Density-matrix bounds for guanidine (CH₅N₃) as it twists about C–N1, (6e, 6o)

The model geometry is C1, with these bond lengths in Å: C–N1 1.38; C–N2 1.39; C–N3 1.27; N1–H1 1.01; N1–H2 1.01; N2–H3 1.01; N2–H4 1.01; N3–H5 1.01. Angles: N2–C–N1 114°, N3–C–N1 119°, H1–N1–C 116°, H2–N1–C 112°, H3–N2–C 117°, H4–N2–C 116°, H5–N3–C 114°. Dihedrals: N2–C–N1–H1 32°, N3–C–N1–H1 −148°, H2–N1–C–N2 166°, H3–N2–C–N1 22°, H4–N2–C–N1 161°, H5–N3–C–N1 −175°. From there the two halves turn rigidly about C–N1, until the dihedral H1–N1–C–N2 is θ = 0°, 30°, 60°, 90°, 120°, 150° and 180°. At each point H is the Coulomb Hamiltonian of 6 electrons in the 6 natural orbitals of a singlet CASSCF/6-31G solution, with 13 inner orbitals kept full. This finite model is defined by its integrals in double precision, and its lower bounds say nothing about the continuum.

Orbitals at 30° (main atomic weights):
1: σ(C–N1); N1 2p 44%, C 2p 28%
2: σ(N2–H4); N2 2p 46%, H4 1s 35%
3: π(C–N3); N3 2p 65%, C 2p 31%
4: π*(C–N3); C 2p 52%, N3 2p 34%
5: σ*(N2–H4); H4 1s 56%, N2 2p 23%
6: σ*(C–N1); C 2p 30%, N1 2p 27%, C 2s 20%

E(θ) is H's lowest singlet eigenvalue, in millihartree (mEh) from −204.025 hartree. The correlation energy will mean its depth below the restricted Hartree–Fock solution of H that is reached from Φ, the closed-shell determinant of these orbitals with most weight in that state. How do the lower bounds hold up along this path, and do MP2 or coupled cluster fall below them?

Energy bounds are rounded outwards (lower ones down, upper ones up), and MP2, CCSD and CCSD(T) energies towards E. The bounds' gaps, and the percentages that follow, come from the printed numbers.

⟨H⟩ is linear in the one- and two-electron density matrices (the moments), so its minimum under conditions that every state obeys is a lower bound, here certified in interval arithmetic. The minimizing moments are called the optimum. With annihilators a, occupations n = a†a and their total N, ⟨B†B⟩ ≥ 0 for any linear combination B of monomials aa (D), a†a† (Q) or a†a (G). For aaa (T1) or a†aa (T2), the three-electron terms cancel in ⟨B†B + BB†⟩ ≥ 0. The moments are spin-invariant, and obey the sum rules ⟨X(N − 6)⟩ = ⟨XS_z⟩ = 0 for X = 1 or a†a.

Full CI gives the trial state Ψ, which is numerically exact, so the gaps below are the lower bounds' own slack.
θ | natural occupations | weight of Φ | correlation energy | E ≤
0° | 1.99 1.98 1.94 0.06 0.02 0.01 | 0.95 | 62.5 | −54.305
30° | 1.99 1.98 1.94 0.06 0.02 0.01 | 0.95 | 61.5 | −62.068
60° | 1.99 1.98 1.93 0.07 0.02 0.01 | 0.95 | 63.0 | −61.680
90° | 1.98 1.98 1.93 0.07 0.02 0.01 | 0.95 | 65.4 | −55.160
120° | 1.98 1.98 1.92 0.08 0.02 0.02 | 0.95 | 66.2 | −51.224
150° | 1.99 1.98 1.93 0.07 0.02 0.01 | 0.95 | 64.5 | −53.405
180° | 1.99 1.98 1.94 0.06 0.02 0.01 | 0.95 | 62.2 | −56.399

Lower bounds, with each gap as a share of the correlation energy:
θ | DQ | DQG | DQG+T1 | DQG+T1+T2
0° | −99.7 (73%) | −55.945 (2.6%) | −54.449 (0.23%) | −54.314 (0.014%)
30° | −106.0 (71%) | −63.649 (2.6%) | −62.204 (0.22%) | −62.076 (0.013%)
60° | −106.8 (72%) | −63.393 (2.7%) | −61.829 (0.24%) | −61.690 (0.016%)
90° | −102.3 (72%) | −57.024 (2.9%) | −55.325 (0.25%) | −55.171 (0.017%)
120° | −99.0 (72%) | −53.115 (2.9%) | −51.392 (0.25%) | −51.236 (0.018%)
150° | −99.6 (72%) | −55.176 (2.7%) | −53.557 (0.24%) | −53.416 (0.017%)
180° | −100.7 (71%) | −58.011 (2.6%) | −56.535 (0.22%) | −56.407 (0.013%)
mean seconds | 0.2 | 0.3 | 0.6 | 3.2

Next is the DQG optimum, uncertified. An eigenvalue is the least value of a condition's mean square over B with coefficients of norm 1 (– if above −10⁻⁵).
θ | DQG gap | largest difference from Ψ's occupations | T1 eigenvalue | T2 eigenvalue | gap closed by T1
0° | 1.640 | 0.0014 | −0.0025 | −0.0059 | 91%
30° | 1.581 | 0.0013 | −0.0025 | −0.0050 | 91%
60° | 1.713 | 0.0014 | −0.0025 | −0.0043 | 91%
90° | 1.864 | 0.0016 | −0.0026 | −0.0044 | 91%
120° | 1.891 | 0.0016 | −0.0026 | −0.0048 | 91%
150° | 1.771 | 0.0014 | −0.0026 | −0.0059 | 91%
180° | 1.612 | 0.0012 | −0.0025 | −0.0064 | 92%

At 30°, Ψ has the leading weights |222000⟩ 0.953, |220200⟩ 0.030, |202020⟩ 0.0064 (digits are occupations of that point's natural orbitals, in order). The DQG optimum violates T2, for example on orbitals 1 [σ(C–N1)], 3 [π(C–N3)], 4 [π*(C–N3)] and 6 [σ*(C–N1)]. Take B₁ = a†₄↓a₆↑a₃↓ and B₂ = a†₄↓a₄↑a₁↓ (braces are anticommutators).
rounded mean of | Ψ | DQG
{B₁†, B₁} = n₃↓(1−n₄↓)n₆↑ + (1−n₃↓)n₄↓(1−n₆↑) = n₄↓ − n₃↓n₄↓ + n₃↓n₆↑ − n₄↓n₆↑ | 0.0369 | 0.0354
{B₂†, B₂} = n₁↓n₄↑(1−n₄↓) + (1−n₁↓)(1−n₄↑)n₄↓ | 0.0005 | −0.0001
{B₁†, B₂} = [(1−n₄↓) + n₄↓]a†₃↓a†₆↑a₄↑a₁↓ = a†₃↓a†₆↑a₄↑a₁↓ | −0.0029 | −0.0047
The last column's −0.0001 for B₂ is already impossible, and the cross term makes it worse. For B = B₁ + 5B₂, ⟨B†B + BB†⟩ = 0.0354 − 25×0.0001 − 10×0.0047 = −0.0141, against 0.0204 in Ψ. Alone, this 2×2 block gives E ≥ −63.575, closing 4.7% of the gap.

That optimum also violates T1, for example on orbitals 1 [σ(C–N1)], 3 [π(C–N3)], 4 [π*(C–N3)] and 6 [σ*(C–N1)]. Take B₁ = a₄↓a₄↑a₁↑ and B₂ = a₆↓a₄↑a₃↑.
rounded mean of | Ψ | DQG
{B₁†, B₁} = n₁↑n₄↑n₄↓ + (1−n₁↑)(1−n₄↑)(1−n₄↓) = 1 − n₁↑ − n₄↑ − n₄↓ + n₁↑n₄↑ + n₁↑n₄↓ + n₄↑n₄↓ | 0.0367 | 0.0348
{B₂†, B₂} = n₃↑n₄↑n₆↓ + (1−n₃↑)(1−n₄↑)(1−n₆↓) | 0.0004 | 0.0000
{B₁†, B₂} = [n₄↑ + (1−n₄↑)]a†₁↑a†₄↓a₆↓a₃↑ = a†₁↑a†₄↓a₆↓a₃↑ | −0.0029 | −0.0047
In the last column B₂ has a mean square of about zero, which by Cauchy–Schwarz leaves no room for such a cross term. For B = B₁ + 5B₂, ⟨B†B + BB†⟩ = 0.0348 + 25×0.0000 − 10×0.0047 = −0.0122, against 0.0177 in Ψ. Alone, this 2×2 block gives E ≥ −63.579, closing 4.4% of the gap.

At 120°, where the DQG gap is largest in mEh, Ψ has the leading weights |222000⟩ 0.946, |220200⟩ 0.037, |202020⟩ 0.0069. The DQG optimum violates T2, for example on orbitals 1 [σ(C–N1)], 3 [π(C–N3)], 4 [π*(C–N3)] and 6 [σ*(C–N1)]. Take B₁ = a†₄↓a₆↑a₃↓ and B₂ = a†₄↓a₄↑a₁↓.
rounded mean of | Ψ | DQG
{B₁†, B₁} = n₃↓(1−n₄↓)n₆↑ + (1−n₃↓)n₄↓(1−n₆↑) = n₄↓ − n₃↓n₄↓ + n₃↓n₆↑ − n₄↓n₆↑ | 0.0438 | 0.0424
{B₂†, B₂} = n₁↓n₄↑(1−n₄↓) + (1−n₁↓)(1−n₄↑)n₄↓ | 0.0006 | −0.0001
{B₁†, B₂} = [(1−n₄↓) + n₄↓]a†₃↓a†₆↑a₄↑a₁↓ = a†₃↓a†₆↑a₄↑a₁↓ | 0.0038 | 0.0057
The last column's −0.0001 for B₂ is already impossible, and the cross term makes it worse. For B = B₁ − 5B₂, ⟨B†B + BB†⟩ = 0.0424 − 25×0.0001 − 10×0.0057 = −0.0171, against 0.0208 in Ψ. Alone, this 2×2 block gives E ≥ −52.992, closing 6.5% of the gap.

That optimum also violates T1, for example on orbitals 1 [σ(C–N1)], 3 [π(C–N3)], 4 [π*(C–N3)] and 6 [σ*(C–N1)]. Take B₁ = a₄↓a₄↑a₁↑ and B₂ = a₆↓a₄↑a₃↑.
rounded mean of | Ψ | DQG
{B₁†, B₁} = n₁↑n₄↑n₄↓ + (1−n₁↑)(1−n₄↑)(1−n₄↓) = 1 − n₁↑ − n₄↑ − n₄↓ + n₁↑n₄↑ + n₁↑n₄↓ + n₄↑n₄↓ | 0.0436 | 0.0425
{B₂†, B₂} = n₃↑n₄↑n₆↓ + (1−n₃↑)(1−n₄↑)(1−n₆↓) | 0.0005 | 0.0000
{B₁†, B₂} = [n₄↑ + (1−n₄↑)]a†₁↑a†₄↓a₆↓a₃↑ = a†₁↑a†₄↓a₆↓a₃↑ | 0.0038 | 0.0057
In the last column B₂ has a mean square of about zero, which by Cauchy–Schwarz leaves no room for such a cross term. For B = B₁ − 5B₂, ⟨B†B + BB†⟩ = 0.0425 + 25×0.0000 − 10×0.0057 = −0.0145, against 0.0181 in Ψ. Alone, this 2×2 block gives E ≥ −53.035, closing 4.2% of the gap.

At 180°, Ψ has the leading weights |222000⟩ 0.952, |220200⟩ 0.031, |202020⟩ 0.0068. The DQG optimum violates T2, for example on orbitals 1 [σ(C–N1)], 3 [π(C–N3)], 4 [π*(C–N3)] and 6 [σ*(C–N1)]. Take B₁ = a†₄↓a₆↑a₃↓ and B₂ = a†₄↓a₄↑a₁↓.
rounded mean of | Ψ | DQG
{B₁†, B₁} = n₃↓(1−n₄↓)n₆↑ + (1−n₃↓)n₄↓(1−n₆↑) = n₄↓ − n₃↓n₄↓ + n₃↓n₆↑ − n₄↓n₆↑ | 0.0380 | 0.0364
{B₂†, B₂} = n₁↓n₄↑(1−n₄↓) + (1−n₁↓)(1−n₄↑)n₄↓ | 0.0004 | −0.0001
{B₁†, B₂} = [(1−n₄↓) + n₄↓]a†₃↓a†₆↑a₄↑a₁↓ = a†₃↓a†₆↑a₄↑a₁↓ | 0.0030 | 0.0048
The last column's −0.0001 for B₂ is already impossible, and the cross term makes it worse. For B = B₁ − 5B₂, ⟨B†B + BB†⟩ = 0.0364 − 25×0.0001 − 10×0.0048 = −0.0141, against 0.0180 in Ψ. Alone, this 2×2 block, the better of two tried, gives E ≥ −57.917, closing 5.8% of the gap.

MP2, CCSD (iterated from the CISD amplitudes) and CCSD(T) are floating-point values for the same H, on the restricted Hartree–Fock solution that Φ relaxes to.
θ | HOMO–LUMO gap (hartree) | MP2 | CCSD | CCSD(T)
0° | 0.73 | −31.9 | −54.236 | −54.290
30° | 0.73 | −40.1 | −62.003 | −62.054
60° | 0.72 | −39.0 | −61.611 | −61.666
90° | 0.70 | −31.3 | −55.080 | −55.144
120° | 0.70 | −27.0 | −51.142 | −51.208
150° | 0.71 | −30.0 | −53.332 | −53.391
180° | 0.73 | −34.1 | −56.333 | −56.385
All the values shown lie above the upper bounds, and so above E.

One point's lower bound and another's upper bound enclose E(120°) − E(30°), which the trial energies put at 10.844.
conditions | at least | at most | width over that
DQG | −53.115 − (−62.068) = 8.953 | −51.224 − (−63.649) = 12.425 | 32%
DQG+T1 | −51.392 − (−62.068) = 10.676 | −51.224 − (−62.204) = 10.98 | 2.8%
DQG+T1+T2 | −51.236 − (−62.068) = 10.832 | −51.224 − (−62.076) = 10.852 | 0.18%
DQG+T1 proves that 30° is the lowest of these points in this orbital space, whereas DQG cannot rule out 60°.